Moment hierarchy for the spin-1/2 Heisenberg model on a modulated simple cubic lattice, J = (0.6, 0.2, 1, 0.4)

Spins 1/2 sit on an infinite simple cubic lattice with a periodic pattern of couplings. Its 3D cell has six sites (A1 to A6), and A3(0,−1,0) is A3 shifted by (0,−1,0) cells. Each cell's 18 bonds form four symmetry classes:
class 1, J₁ = 0.6: A1–A2, A3–A4, A5–A6 (making dimers)
class 2, J₂ = 0.2: A1–A3(0,−1,0), A2–A5(1,−1,0), A4–A6(1,0,−1) (making dimers)
class 3, J₃ = 1: A1–A2(1,0,0), A1–A2(1,−1,0), A3–A4(0,−1,0), A3–A4(1,−1,0), A5–A6(−1,0,0), A5–A6(0,−1,0) (making chains)
class 4, J₄ = 0.4: A1–A3, A1–A3(1,−1,0), A2–A5, A2–A5(1,0,0), A4–A6(0,0,−1), A4–A6(0,1,−1) (making chains)
H = Σ J Sᵢ·Sⱼ counts each bond once, with ħ = 1. Bound the ground-state energy per site, e.

Bounds and proved ranges are rounded outwards (lower ends down, upper ends up), and a tiny safety margin can shift even round values. Gaps and percentages come from the printed numbers.

Let c₁, c₂, c₃, c₄ be the means of ⟨S·S⟩ over each class. Then e = 0.3 c₁ + 0.1 c₂ + c₃ + 0.4 c₄. Squares give a first bound. Their four-spin terms cancel by S×S = iS, and an unbonded pair is given its extreme S·S.
Let S be A1's spin, and L₁ the spin of A2, L₂ the spin of A3(0,−1,0), L₃ the sum over A2(1,0,0), A2(1,−1,0) and L₄ the sum over A3, A3(1,−1,0). For U = −2.5 S − 0.27 L₁ − 0.08 L₂ − 0.5 L₃ − 0.17 L₄ + iS×(0.54 L₁ + 0.17 L₂ + L₃ + 0.34 L₄) and V = 1.25 + S·(0.54 L₁ + 0.17 L₂ + L₃ + 0.34 L₄),
  0 ≤ U†·U + V² = 6.25 + 4.8168 S·L₁ + 1.6189 S·L₂ + 8S·L₃ + 3.1688 S·L₄ + 0.2916 L₁² + 0.1809 L₁·L₂ + 1.08 L₁·L₃ + 0.3672 L₁·L₄ + 0.028075 L₂² + 0.335 L₂·L₃ + 0.1139 L₂·L₄ + L₃² + 0.68 L₃·L₄ + 0.1156 L₄².
On average S·L₁ = c₁, S·L₂ = c₂, S·L₃ = 2c₃, S·L₄ = 2c₄, L₁² = 0.75, L₁·L₂ ≤ 0.25, L₁·L₃ ≤ 0.5, L₁·L₄ ≤ 0.5, L₂² = 0.75, L₂·L₃ ≤ 0.5, L₂·L₄ ≤ 0.5, L₃² ≤ 2, L₃·L₄ ≤ 1 and L₄² ≤ 2, so 4.8168 c₁ + 1.6189 c₂ + 16c₃ + 6.3376 c₄ ≥ −1663077/160000.
Multiplying by 0.0625 gives e ≥ −0.64964 + R, with the remainder R = −0.00105 c₁ − 0.00119 c₂ + 0.0039 c₄ (rounded away from zero). Since c₁ ≤ 1/4, c₂ ≤ 1/4 and c₄ ≥ −3/4, R ≥ −0.00349. So e ≥ −0.6532.

Any state bounds e from above. These repeat a unit along the given cell vectors, perhaps with commuting or disjoint gates on top, so that interval arithmetic can evaluate them on the infinite lattice.
optimized unit | repeated by | e ≤
six unentangled spins | (1,0,0) (0,1,0) (0,0,1) | −0.45 + 10⁻⁶
six spins with 18 commuting gates exp(−iθSᶻSᶻ), one a bond, in local axes | (1,0,0) (0,1,0) (0,0,1) | −0.5586
one 16-site and one 8-site cluster | (2,−1,0) (1,−1,−1) (0,2,0) | −0.5312
one 16-site and one 8-site cluster joined by six 4-site gates | (2,−1,0) (1,−1,−1) (0,2,0) | −0.5565

The matrix ⟨P†Q⟩ over any list of operators is positive semidefinite in every state. A ground state averaged over symmetries keeps its energy, so entries can be equated under translations and 6 point operations, and many vanish or coincide by spin symmetries and time reversal. Optimizing over the remaining entries, or moments, is a semidefinite program, whose dual certificate is verified in interval arithmetic. The list is centred on A1, with 1 included, and reach is the sum of an operator's sites' distances from the centre, in bonds. For example, with A1, A2, A3(0,−1,0) as sites 0 to 2, the matrix's real part, summed over components, includes
P \ Q | S₀ | S₁ | S₂ | iS₀×S₁ | iS₀×S₂
S₀ | 3/4 | c₁ | c₂ | −c₁ | −c₂
S₁ | c₁ | 3/4 | ⟨S₁·S₂⟩ | c₁ | 0
S₂ | c₂ | ⟨S₁·S₂⟩ | 3/4 | 0 | c₂
iS₀×S₁ | −c₁ | c₁ | 0 | 3/8 − (1/2)c₁ | (1/2)⟨S₁·S₂⟩
iS₀×S₂ | −c₂ | 0 | c₂ | (1/2)⟨S₁·S₂⟩ | 3/8 − (1/2)c₂

rung | operators added (how many) | moments | e ≥ | relative gap to −0.5586 | uncertified c₁, c₂, c₃, c₄ | seconds
1 | Sᵢ to reach 1 (7) | 13 | −1.3501 | 142% | −0.750, −0.750, −0.750, −0.750 | <0.1
2 | Sᵢ to reach 2 (25) | 68 | −1.3501 | 142% | −0.750, −0.750, −0.750, −0.750 | <0.1
3 | Sᵢ·Sⱼ on bonds to reach 1 (6) | 68 | −0.8754 | 57% | −0.510, −0.424, −0.510, −0.424 | <0.1
4 | Sᵢ×Sⱼ on bonds to reach 1 (6) | 68 | −0.6337 | 13% | −0.311, −0.232, −0.412, −0.262 | <0.1
5 | rank-2 SᵢSⱼ on bonds to reach 1 (6) | 68 | −0.6337 | 13% | −0.311, −0.232, −0.412, −0.262 | <0.1
6 | products of spins two steps apart to reach 2 (99) | 782 | −0.6116 | 9.5% | −0.287, −0.205, −0.409, −0.239 | 0.3
7 | three-spin products to reach 2 (60) | 782 | −0.6116 | 9.5% | −0.287, −0.205, −0.409, −0.239 | 0.6
8 | Sᵢ to reach 3 (63); Sᵢ·Sⱼ on bonds to reach 3 (36); Sᵢ×Sⱼ on bonds to reach 3 (36); rank-2 SᵢSⱼ on bonds to reach 3 (36) | 3716 | −0.5934 | 6.2% | −0.280, −0.206, −0.394, −0.238 | 13
Rank 2 is the symmetric traceless part of the tensor product, and pairs two steps apart get all three products. Three-spin products live on connected triples, as Sᵢ(Sⱼ·Sₖ) and Sᵢ·(Sⱼ×Sₖ). The levels of a two-arm star require 2c₃ ≥ −1, but rungs 1, 2 and 3 have −1.500, −1.500 and −1.020. Rung 4 has −0.824.

Starting from rung 7's −0.6116, each group of operators is either dropped or extended by one shell, and the extensions' gains were used to choose rung 8:
operators | e ≥ if dropped | next reach (how many) | moments | e ≥ if extended
Sᵢ | −0.6116 | 3 (63) | 2621 | −0.5985
Sᵢ·Sⱼ on bonds | −0.6116 | 3 (36) | 1537 | −0.6108
Sᵢ×Sⱼ on bonds | −0.6116 | 3 (36) | 2244 | −0.5983
rank-2 SᵢSⱼ on bonds | −0.6116 | 3 (36) | 2903 | −0.6116
products of spins two steps apart | −0.6328 | not run | – | –
three-spin products | −0.6116 | 3 (180) | 2903 | −0.5976
Dropping products of spins two steps apart costs most, 0.0212 or 40% of that rung's gap. Of the extensions that were run, that of three-spin products gains most, 0.014 or 26% of that rung's gap. Adding Sᵢ·Sⱼ on bonds gained 0.4747 at first, but none of that is lost by dropping them now.

Rung 8 raises the −0.6532 worked out above to −0.5934, with a separate certificate that isn't printed. So −0.5934 ≤ e ≤ −0.5586, which is 0.1086 to 0.1434 below the unentangled state's −0.45. Quantum Monte Carlo on 1536 sites at temperature 1/40 gives an uncertified −0.5712 ± 0.0002, 64% of the way from the lower bound to the upper. Minimizing and maximizing a mean under rung 7 and e ≤ −0.5586 bounds it too.
symmetry-averaged mean | rung 8, uncertified | best trial state | proved range
c₁ | −0.280 | −0.268 | −0.503 to −0.051
c₂ | −0.206 | −0.212 | −0.412 to 0.034
c₃ | −0.394 | −0.362 | not run
c₄ | −0.238 | −0.238 | −0.379 to −0.044
S·S on A1–A1(1,0,0) (2 steps) | 0.195 | not run | ≥ 0.005
S·S on A1–A1(0,1,0) (2 steps) | 0.212 | not run | ≥ 0.050
S·S on A1–A2(0,1,0) (3 steps) | −0.198 | not run | −0.471 to 0.187
S·S on A1–A3(1,0,0) (3 steps) | −0.191 | not run | not run
S·S on A1–A4(1,0,0) (4 steps) | 0.187 | not run | not run

At other values of J₄, rung 7 and a state with commuting gates, its repeating unit and angles chosen afresh for each row, give these bounds, beside the rung's uncertified means:
J₄ | e ≥ | e ≤ | relative gap | c₁ | c₂ | c₃ | c₄ | S·S on A1–A1(1,0,0)
−0.2 | −0.5440 | −0.4763 | 14% | −0.28 | 0.01 | −0.45 | 0.08 | 0.18
0 | −0.5416 | −0.4775 | 13% | −0.28 | −0.12 | −0.45 | −0.09 | 0.19
0.2 | −0.5695 | −0.5144 | 11% | −0.28 | −0.18 | −0.43 | −0.18 | 0.20
0.6 | −0.6642 | −0.6093 | 9.0% | −0.28 | −0.22 | −0.39 | −0.28 | 0.21
0.8 | −0.7247 | −0.6655 | 8.9% | −0.28 | −0.22 | −0.36 | −0.32 | 0.21
1.2 | −0.8624 | −0.7907 | 9.1% | −0.26 | −0.21 | −0.32 | −0.37 | 0.20